Electrons at fillings 1/7, 3/10 and 1/2 of the n = 1 Landau level, in a square quantum well

Spin-polarized electrons on the infinite plane are confined to the n = 1 Landau level, with ν particles per flux quantum. Lengths are in magnetic lengths ℓ, and energies in e²/ℓ. The heights z and z′ are averaged over the lowest subband of a well of width 2, with density ∝ sin²(πz/2). The pair potential is v(r) = ⟨1/√(r² + (z − z′)²)⟩, with transform v̂(k) = (2π/k)⟨exp(−k|z − z′|)⟩. The level's form factor is F = 1 − (1/2)x, with x = k². We bound ε, the least interaction energy per particle less the uniform mean field, in this projected model.

Bounds are rounded outwards: lower ones and their terms down, and upper ones (the trial states' energies) up. Gaps and percentages come from the printed numbers.

The guiding centres Rⱼ have a structure factor s = ⟨|Σⱼ exp(ik·Rⱼ)|²⟩/N ≥ 0, averaged over angles and without the mean density's peak. Write x = k² and [f] = ∫s f exp(−x/2) dx. A particle has on average aₘ = 2ν − 2(−1)ᵐ + [Lₘ] ≥ 0 partners of relative angular momentum m, with Laguerre's Lₘ(x). The statistics make aₘ = 0 for even m. With U = (1 − (1/2)x)² v̂/(4π), ε = ε₀ + [U]/2, where ε₀ = −½∫U exp(−x/2) dx = −0.34602, rounded down. Since s ≥ 0, any W ≤ U has [W] ≤ [U]. A certificate is a W whose moment the constraints bound from below. Interval arithmetic proves each inequality for all x > 0.

Those are the pair constraints. For three-fermion operators O, ⟨O†O + OO†⟩ ≥ 0 gives matrix conditions on the same unknowns. T2 is for a pair with odd m and a hole with angular momentum j about it, up to some m + j. Its diagonal is aₘ/4 + [ψ] ≥ 1, where ψ = 2(i!/(i + l)!) xˡ Lᵢ⁽ˡ⁾(x)² exp(−x/2), i = min(m, j) and l = |m − j|. T1 is for three particles, up to some total angular momentum, and starts with 3a₁ + a₃ ≥ 16 − 16/(3ν).

ν = 1/7.
W = 0.1652L₀ + 0.0795L₁ + 0.0929L₂ + 0.0387L₃ + 0.0147L₄ + 0.005L₅ = 0.396 − 0.4652x + 0.3472x²/2 − 0.1475x³/6 + 0.0397x⁴/24 − 0.005x⁵/120 ≤ U

x | 0.5 | 1.3 | 2 | 5.1 | 7 | 13.1
U | 0.3033 | 0.0354 | 0 | 0.2532 | 0.5103 | 1.481
W | 0.2038 | 0.0352 | −0.0115 | 0.2531 | 0.4853 | 1.468

So [W] = 0.2992 − 0.792ν + 0.0795a₁ + 0.0387a₃ + 0.005a₅, and ε ≥ −0.34602 + 0.09302 = −0.25300.

ν = 3/10. Use T2 for m = 1 and j = 2, with ψ = x(2 − x)² exp(−x/2). The optimum with pair constraints alone violates it, with a₁/4 + [ψ] = 0.909.
W = 0.0413L₀ + 0.005975L₁ + 0.0341L₂ + 0.004L₃ + 0.0239ψ = 0.085375 − 0.086175x + 0.0461x²/2 − 0.004x³/6 + 0.0239ψ ≤ U

x | 0.5 | 1 | 1.9 | 4 | 7 | 12
U | 0.3033 | 0.0862 | 0.0006 | 0.1275 | 0.5103 | 1.297
W | 0.0689 | 0.0361 | 0.0005 | 0.1186 | 0.5092 | 1.290

So [W] = 0.15475 − 0.17075ν + 0.004a₃ + 0.0239(a₁/4 + [ψ] − 1), and ε ≥ −0.34602 + 0.05176 = −0.29426.

ν = 1/2. Use T2 for m = 1 and j = 2, with ψ = x(2 − x)² exp(−x/2). The optimum with pair constraints alone violates it, with a₁/4 + [ψ] = 0.700.
W = 0.0556L₀ + 0.020725L₁ + 0.0372L₂ + 0.0043L₃ + 0.0313ψ = 0.117825 − 0.108025x + 0.0501x²/2 − 0.0043x³/6 + 0.0313ψ ≤ U

x | 0.5 | 1 | 1.6 | 4 | 7.3 | 12.7
U | 0.3033 | 0.0862 | 0.0100 | 0.1275 | 0.5540 | 1.414
W | 0.0974 | 0.0531 | 0.0098 | 0.1084 | 0.5522 | 1.398

So [W] ≥ 0.07195 + 0.0313(a₁/4 + [ψ] − 1) + 0.0043(3a₁ + a₃ − 16/3), and ε ≥ −0.34602 + 0.03597 = −0.31005.

Upper bounds come from Hartree–Fock states. Uniform occupation gives νε₀, and each density wave adds its direct energy less its exchange.

State | ν = 1/7 | ν = 3/10 | ν = 1/2
uniform occupation | −0.0494 | −0.1038 | −0.1730
stripes | −0.1986 (period 6.1) | −0.2478 (period 5.1) | −0.2805 (period 5.1)
triangular Wigner crystal | −0.2343 | −0.2649 | −0.2779
triangular crystal of 2-particle bubbles | −0.1628 | −0.2542 | −0.2848
triangular crystal of 3-particle bubbles | – | −0.2192 | −0.2804

Optimized lower bounds follow, first from the pair constraints up to a given m, and last with one group of them left out.

Constraints | ν = 1/7 | ν = 3/10 | ν = 1/2 | Time
s ≥ 0 alone | −0.3461 | −0.3461 | −0.3461 | –
m ≤ 1 | −0.3461 | −0.3461 | −0.3461 | 0.04 s
m ≤ 3 | −0.2713 | −0.2967 | −0.3154 | 0.04 s
m ≤ 5 | −0.2529 | −0.2957 | −0.3154 | 0.06 s
m ≤ 7 | −0.2467 | −0.2950 | −0.3154 | 0.08 s
m ≤ 11 | −0.2444 | −0.2947 | −0.3150 | 0.1 s
m ≤ 15 | −0.2444 | −0.2945 | −0.3148 | 0.1 s
m ≤ 19 | −0.2443 | −0.2944 | −0.3148 | 0.1 s
pairs and T1 to 15 | −0.2443 | −0.2944 | −0.3070 | 0.2 s
pairs and T2 to 4 | −0.2443 | −0.2938 | −0.3098 | 0.1 s
pairs and T2 to 10 | −0.2443 | −0.2886 | −0.3053 | 0.4 s
pairs and T1 to 15 and T2 to 16 | −0.2441 | −0.2855 | −0.3029 | 1.2 s
m ≤ 19 without the statistics' zeros | −0.2444 | −0.2950 | −0.3152 | –
m ≤ 19 without aₘ ≥ 0 | −0.2933 | −0.3030 | −0.3153 | –

With gaps relative to the best trial state's gain over uniform occupation:
At ν = 1/7, −0.2441 ≤ ε ≤ −0.2343 (5.3%); T1 and T2 close 2.0% of the gap that pairs leave.
At ν = 3/10, −0.2855 ≤ ε ≤ −0.2649 (13%); T1 and T2 close 30% of the gap that pairs leave.
At ν = 1/2, −0.3029 ≤ ε ≤ −0.2848 (16%); T1 and T2 close 40% of the gap that pairs leave.

The first amplitudes at the relaxations' optima are uncertified, and 0 means under 0.0005.

m | 1 | 3 | 5 | 7
pseudopotential Vₘ | 0.397 | 0.303 | 0.229 | 0.192
ν = 1/7: aₘ with pair constraints | 0 | 0 | 0 | 0
with T1 and T2 | 0 | 0 | 0 | 0
in the best trial state | 0 | 0.01 | 0.10 | 0.39
ν = 3/10: aₘ with pair constraints | 0 | 0 | 3.73 | 2.56
with T1 and T2 | 0.35 | 0 | 2.70 | 1.31
in the best trial state | 0.17 | 1.04 | 1.92 | 1.68
ν = 1/2: aₘ with pair constraints | 1.49 | 0 | 5.08 | 1.72
with T1 and T2 | 1.47 | 0.97 | 3.13 | 2.13
in the best trial state | 1.45 | 1.64 | 2.28 | 2.47